Pairing of 38 active protons in orbits of a spherical Nilsson potential: quasi-spin bounds

Above a frozen core, the model keeps seven levels (0g7/2, 1d5/2, 0h11/2, 1d3/2, 2s1/2, 0h9/2, 0i13/2) at ε = 0, 0.6, 2, 3, 3.3, 7.3, 8.1 MeV, with room for Ω = 4, 3, 6, 2, 1, 5, 7 time-reversed pairs. All 38 protons are paired (seniority 0). With p_j pairs in level j, and S₊ = Σ S_j₊ creating a pair in any state,
H = 1.2 p₂ + 4 p₃ + 6 p₄ + 6.6 p₅ + 14.6 p₆ + 16.2 p₇ − G S₊S₋, G = 0.3 MeV.
Bound the lowest energy E in this sector.

Bounds are rounded outwards (lower ones down, upper ones up), and the terms that go into them to the safe side. Gaps come from the printed numbers, unless stated otherwise.

The levels are quasi-spins 2, 3/2, 3, 1, 1/2, 5/2, 7/2, with S_j₊S_j₋ = p_j(Ω_j − p_j + 1). The Fermi sea p = (4, 3, 6, 2, 1, 3, 0) gives E ≤ 90 − 0.3·(4·1 + 3·1 + 6·1 + 2·1 + 1·1 + 3·3) = 82.5. The total quasi-spin is ≤ 14, so its Casimir gives S₊S₋ ≤ 19·10 = 190 and E ≥ 90 − 0.3·190 = 33. The state φ that attains 190 fills each level to 19/28, and has energy (19/28)·232.6 − 57 ≤ 100.84.

Pair vibrations (RPA). Close the lowest five levels, with 16 pairs and energy 46.2. Let b = S_j₋/√Ω_j above and S_j₊/√Ω_j below. Then b†b is at most the number of excitations and [b, b†] ≤ 1, so Bogoliubov's sum of squares for true bosons, if stable, still bounds H from below. Give the bosons the coupling 0.2, and bound the other 0.1 of G by the Casimir. The modes solve
4/z + 3/(z − 1.2) + 6/(z − 4) + 2/(z − 6) + 1/(z − 6.6) + 5/(14.6 − z) + 7/(16.2 − z) = 1/0.2.
At z = 11.285 the left side is at most 0.35446 + 0.29748 + 0.82362 + 0.37843 + 0.21345 + 1.50830 + 1.42422 < 1/0.2, so this chemical potential is stable, and the roots below that are ≤ 0.396, 1.773, 5.135, 6.401 and 8.951. Their shifts from the closed levels give the zero-point energy, and the three extra pairs count at the chemical potential, so E ≥ 46.2 + 3·11.285 − (0.396 − 0) − (1.773 − 1.2) − (5.135 − 4) − (6.401 − 6) − (8.951 − 6.6) − 0.1·190 ≥ 56.19.

Cauchy–Schwarz. Here the hole ordering S₊S₋ = S₋S₊ + 10 does better. With weights w = 0.078, 0.064, 0.159, 0.064, 0.034, 0.26, 0.341 of sum 1, S₋S₊ ≤ Σ S_j₋S_j₊/w_j, so H ≥ Σ f_j(p_j) − 3 with convex f_j:
f₁ = −(0.3/0.078)(p + 1)(4 − p), increments −7.69, 0, 7.69, 15.38
f₂ = 1.2 p − (0.3/0.064)(p + 1)(3 − p), increments −3.49, 5.89, 15.26
f₃ = 4 p − (0.3/0.159)(p + 1)(6 − p), increments −3.55, 0.23, 4.00, 7.77, 11.55, 15.32
f₄ = 6 p − (0.3/0.064)(p + 1)(2 − p), increments 6.00, 15.38
f₅ = 6.6 p − (0.3/0.034)(p + 1)(1 − p), increments 15.42
f₆ = 14.6 p − (0.3/0.26)(p + 1)(5 − p), increments 11.14, 13.45, 15.75, 18.06, 20.37
f₇ = 16.2 p − (0.3/0.341)(p + 1)(7 − p), increments 11.80, 13.56, 15.32, 17.08, 18.84, 20.60, 22.36
The 19 smallest increments end at 15.38 (next: 15.38) and give p = (3, 3, 6, 2, 0, 2, 3), so E ≥ −15.385 + 3.6 + 24 + 12 − 8.824 + 18.815 + 34.523 − 3 ≥ 65.72.

Barta. No off-diagonal element of H is positive, so E is at least the least local energy Hψ/ψ of any ψ > 0. With the amplitude Π x_j^p_j on each placement of the 19 pairs, Hψ/ψ = Σ 2ε_j p_j − G[19 + (Σ p_j/x_j)(Σ (Ω_j − p_j) x_j)]. For x = 1, 0.943, 0.803, 0.712, 0.685, 0.294, 0.214, the five lowest of the 1,940 fillings p and the highest are
(4, 3, 0, 0, 0, 5, 7): 190 − 0.3·(19 + 56.899·6.927) ≥ 66.05
(4, 0, 3, 0, 0, 5, 7): 198.4 − 0.3·(19 + 57.454·7.347) ≥ 66.06
(4, 3, 6, 2, 1, 3, 0): 90 − 0.3·(19 + 29.127·2.086) ≥ 66.07
(4, 2, 1, 0, 0, 5, 7): 192.8 − 0.3·(19 + 57.084·7.067) ≥ 66.07
(4, 1, 2, 0, 0, 5, 7): 195.6 − 0.3·(19 + 57.2682·7.207) ≥ 66.08
(0, 3, 6, 2, 1, 5, 2): 151.6 − 0.3·(19 + 41.275·5.07) ≥ 83.12
So E ≥ 66.05.

Two-level pieces. Write H as a sum of six pieces, each with one step of the spectrum and a share of G, so that E is at least the sum of their minima. With q pairs above level k, a piece is tridiagonal in q, for two quasi-spins that Perron–Frobenius makes maximal.
k | piece | quasi-spins | q | lowest ≥
1 | 1.2 q − 0.003 S₊S₋ | 2, 12 | 15 to 19 | 17.533
2 | 2.8 q − 0.003 S₊S₋ | 7/2, 21/2 | 12 to 19 | 33.216
3 | 2 q − 0.039 S₊S₋ | 13/2, 15/2 | 6 to 15 | 8.345
4 | 0.6 q − 0.015 S₊S₋ | 15/2, 13/2 | 4 to 13 | 1.161
5 | 8 q − 0.198 S₊S₋ | 8, 6 | 3 to 12 | 9.720
6 | 1.6 q − 0.042 S₊S₋ | 21/2, 7/2 | 0 to 7 | −3.354
Piece 1 has diagonal (17.538, 18.75, 19.974, 21.21, 22.458) and off-diagonal −0.003·(24, √816, √756, √456). Shifted by −17.533, its pivots are 0.00500, 0.180, 2.40, 3.67, 4.9 > 0.
Piece 2 has diagonal (33.219, 36.013, 38.819, 41.637, 44.467, 47.309, 50.163, 53.029) and off-diagonal −0.003·(√819, √1344, √1575, √1536, √1275, √864, √399). Shifted by −33.216, its pivots are 0.00300, 0.340, 5.57, 8.42, 11.2, 14.1, 16.9, 20 > 0.
Piece 6 has diagonal (−2.394, −1.718, −0.874, 0.138, 1.318, 2.666, 4.182, 5.866) and off-diagonal −0.042·(√399, √864, √1275, √1536, √1575, √1344, √819). Shifted by 3.354, its pivots are 0.960, 0.903, 0.792, 0.652, 0.515, 0.626, 3.75, 8.8 > 0.
Summing all six, E ≥ 66.62.

The projected BCS state (S₁₊ + 0.92 S₂₊ + 0.75 S₃₊ + 0.62 S₄₊ + 0.58 S₅₊ + 0.18 S₆₊ + 0.14 S₇₊)¹⁹|0⟩/19! has a squared norm of about 1.06×10⁻⁵, the t¹⁹ coefficient of (1 + t)⁴ (1 + 0.8464 t)³ (1 + 0.5625 t)⁶ (1 + 0.3844 t)² (1 + 0.3364 t) (1 + 0.0324 t)⁵ (1 + 0.0196 t)⁷. It has ⟨p⟩ ≈ 3.84, 2.86, 5.59, 1.80, 0.890, 2.02, 1.99 and, from unrounded values, Σ 2ε_j⟨p_j⟩ ≤ 104.2647 and ⟨S₊S₋⟩ ≥ 110.6893, so E ≤ 104.2647 − 0.3·110.6893 ≤ 71.058. Barta's least and greatest local energies Hψ/ψ for a converged ψ > 0 (1,940 components, 0.1 s) give 71.001 ≤ E ≤ 71.002, with ⟨p⟩ ≈ 3.85, 2.87, 5.60, 1.81, 0.894, 2.04, 1.95. That upper bound is a gain of 11.498 MeV on the sea, of which this projected state misses 0.49%.

The column G = 0.3 gives the gap from each lower bound above to 71.002, as a share of that gain. The other two use their own gains, and retuned, unrounded bounds.
method | G = 0.075 | G = 0.3 | G = 1.2 | time
Casimir | 2432% | 331% | 43% | <1 ms
bosons | 140% | 129% | 26% | 0.3 s
Cauchy–Schwarz | 182% | 46% | 35% | 70 ms
Barta | 167% | 43% | 2.3% | 60 ms
two-level pieces | 322% | 38% | 1.9% | 0.2 s